A one-dimensional cluster A₄B₂ with contact forces

The real line holds four bosons A of mass 2 and two bosons B of mass 1. H = Σpᵢ²/2mᵢ + Σgᵢⱼδ(xᵢ − xⱼ) over 15 pairs (ħ = 1), where g(AA) = 0, g(AB) = −1 and g(BB) = −2. Is A₄B₂ stable, and where is the bottom E of its spectrum?

Decimal bounds, including those on the margin of stability, are rounded outwards (lower ones down, upper ones up). Percentages come from the printed bounds.

A pair of reduced mass μ has the cusp exp(−κ|x|), with κ = −μg: κ(AA) = 0 × 1 = 0, κ(AB) = 1 × 2/3 = 2/3 and κ(BB) = 2 × 1/2 = 1. So AB is bound at −½ × 2/3 × 1 = −1/3 and B₂ is bound at −½ × 1 × 2 = −1.

Hall–Post: the internal kinetic energy is the sum of the pairs' relative ones with weights (mᵢ + mⱼ)/10, and each weight divides that pair's energy. That gives E ≥ −8 × (1/3)/(3/10) − 1/(1/5) = −125/9 ≥ −13.8889.

Barta: E is at least the least Hψ/ψ of any positive ψ. The product ψ of the 15 cusps cancels every δ, and decays in each gap at the rate a = Σκ of the pairs spanning it. With vᵢ = −∂ᵢ ln ψ/mᵢ, the nine orderings up to reflection have
ordering | a | v | Hψ/ψ = −Σ½mv² | probability, rounded to sum to 1
AAAABB | 4/3, 8/3, 4, 16/3, 11/3 | −2/3, −2/3, −2/3, −2/3, 5/3, 11/3 | −89/9 | 0.0545
AAABAB | 4/3, 8/3, 4, 11/3, 11/3 | −2/3, −2/3, −2/3, 1/3, 0, 11/3 | −73/9 | 0.0792
AAABBA | 4/3, 8/3, 4, 11/3, 4/3 | −2/3, −2/3, −2/3, 1/3, 7/3, 2/3 | −41/9 | 0.2179
AABAAB | 4/3, 8/3, 11/3, 11/3, 11/3 | −2/3, −2/3, −1, 0, 0, 11/3 | −73/9 | 0.0865
AABABA | 4/3, 8/3, 11/3, 11/3, 4/3 | −2/3, −2/3, −1, 0, 7/3, 2/3 | −41/9 | 0.2377
AABBAA | 4/3, 8/3, 11/3, 8/3, 4/3 | −2/3, −2/3, −1, 1, 2/3, 2/3 | −25/9 | 0.1634
ABAAAB | 4/3, 11/3, 11/3, 11/3, 11/3 | −2/3, −7/3, 0, 0, 0, 11/3 | −89/9 | 0.0629
ABAABA | 4/3, 11/3, 11/3, 11/3, 4/3 | −2/3, −7/3, 0, 0, 7/3, 2/3 | −19/3 | 0.0865
BAAAAB | 11/3, 11/3, 11/3, 11/3, 11/3 | −11/3, 0, 0, 0, 0, 11/3 | −121/9 | 0.0114
The least value, in BAAAAB, proves E ≥ −121/9 ≥ −13.4445. The probabilities go as 1/Πa, halved for AABBAA, ABAABA and BAAAAB with no separate mirror image, and averaging with their unrounded values gives E ≤ −5.7352.

The v need not be a gradient. Squaring ∂ᵢ + mᵢvᵢ proves E ≥ −max Σ½mv² whenever the separation speeds of two neighbours, before and after their exchange, add up to at least −2g: 0 for AA, 2 for AB and 4 for BB. The optimum rounds to this, with v reversed and negated in mirror images.
ordering | v | Σ½mv²
AAAABB | −0.53, −0.53, −0.53, −0.53, 1.11, 3.11 | 6.5757
AAABAB | −0.71, −0.71, −0.71, 0.16, 0.52, 3.09 | 6.56955
AAABBA | −0.86, −0.86, −0.86, 0.07, 2.07, 1.5 | 6.6137
AABAAB | −0.91, −0.91, −0.77, 0.36, 0.36, 2.96 | 6.59265
AABABA | −1.05, −1.05, −0.9, 0.17, 1.99, 1.39 | 6.55105
AABBAA | −1.18, −1.18, −1, 1, 1.18, 1.18 | 6.5696
ABAAAB | −1.1, −1.67, 0.19, 0.19, 0.19, 2.78 | 6.57695
ABAABA | −1.26, −1.85, 0, 0, 1.85, 1.26 | 6.5977
BAAAAB | −2.57, 0, 0, 0, 0, 2.57 | 6.6049
In AABABA, for instance, AA has 2 × 0 = 0, AB has 0.15 + 1.85 = 2 with ABAABA, BA has 1.07 + 0.93 = 2 with AAABBA, AB has 1.82 + 0.18 = 2 with AABBAA and BA has −0.6 + 2.6 = 2 with AABAAB. Hence E ≥ −6.6137.

For an upper bound, let the rate in a gap depend freely on the two groups that it separates: a = 2 for A–A₃B₂, 3.1 for B–A₄B, 3.5 for A₂–A₂B₂, 4 for AB–A₃B, 4.7 for B₂–A₄, 4.4 for A₃–AB₂ and 4.4 for A₂B–A₂B.
ordering | probability, rounded to sum to 1 | v | Σ½mv² | contacts Σga
AAAABB | 0.0982 | −1, −0.75, −0.45, −0.15, 1.6, 3.1 | 7.873 | −4.7 − 6.2 = −10.9
AAABAB | 0.1153 | −1, −0.75, −0.45, 0.4, 0.45, 3.1 | 6.853 | −4.4 − 4 − 3.1 = −11.5
AAABBA | 0.1787 | −1, −0.75, −0.45, 0.4, 2, 1 | 4.845 | −4.4 − 8 − 2 = −14.4
AABAAB | 0.1153 | −1, −0.75, −0.9, 0.2, 0.45, 3.1 | 7.015 | −3.5 − 4.4 − 3.1 = −11
AABABA | 0.1787 | −1, −0.75, −0.9, 0.2, 2, 1 | 5.008 | −3.5 − 4.4 − 4 − 2 = −13.9
AABBAA | 0.1021 | −1, −0.75, −0.9, 0.9, 0.75, 1 | 3.935 | −3.5 − 8.8 − 3.5 = −15.8
ABAAAB | 0.1009 | −1, −2, −0.2, 0.2, 0.45, 3.1 | 8.088 | −2 − 4 − 3.1 = −9.1
ABAABA | 0.0782 | −1, −2, −0.2, 0.2, 2, 1 | 6.080 | −2 − 4 − 4 − 2 = −12
BAAAAB | 0.0326 | −3.1, −0.45, −0.2, 0.2, 0.45, 3.1 | 10.10 | −3.1 − 3.1 = −6.2
The unrounded entries give E ≤ −6.2398, and sums of 3, 8 and 24 such functions, which lack in–out correlation between identical particles, give −6.2669, −6.2929 and −6.3114 (0.77 s).

Against E ≤ −6.3114, relative gaps are 120% for Hall–Post, 113% for Barta and 4.3% for the unrounded v, whose bound is −6.5818 (20 ms). Uncertified, the optimum's multipliers (and the trial state) give probability 0.141 (0.173) to AABABA, 0.141 (0.170) to AAABBA and 0.133 (0.119) to AABAAB, the trial state's three likeliest orderings, while ⟨δ⟩ is 0.84 (0.94) for AA, 1.26 (1.21) for AB and 1.53 (1.49) for BB.

The same bound on the fragments gives thresholds of at least −4.9991 for A + A₃B₂, at least −3.5182 for A₂ + A₂B₂, at least −2.1672 for A₃ + AB₂, at least −1.7778 for B + A₄B, at least −1.5844 for AB + A₃B, at least −1.5280 for A₂B + A₂B and −1 for B₂ + A₄. So A₄B₂ is stable, by at least 1.3123, or about 21% of |E|.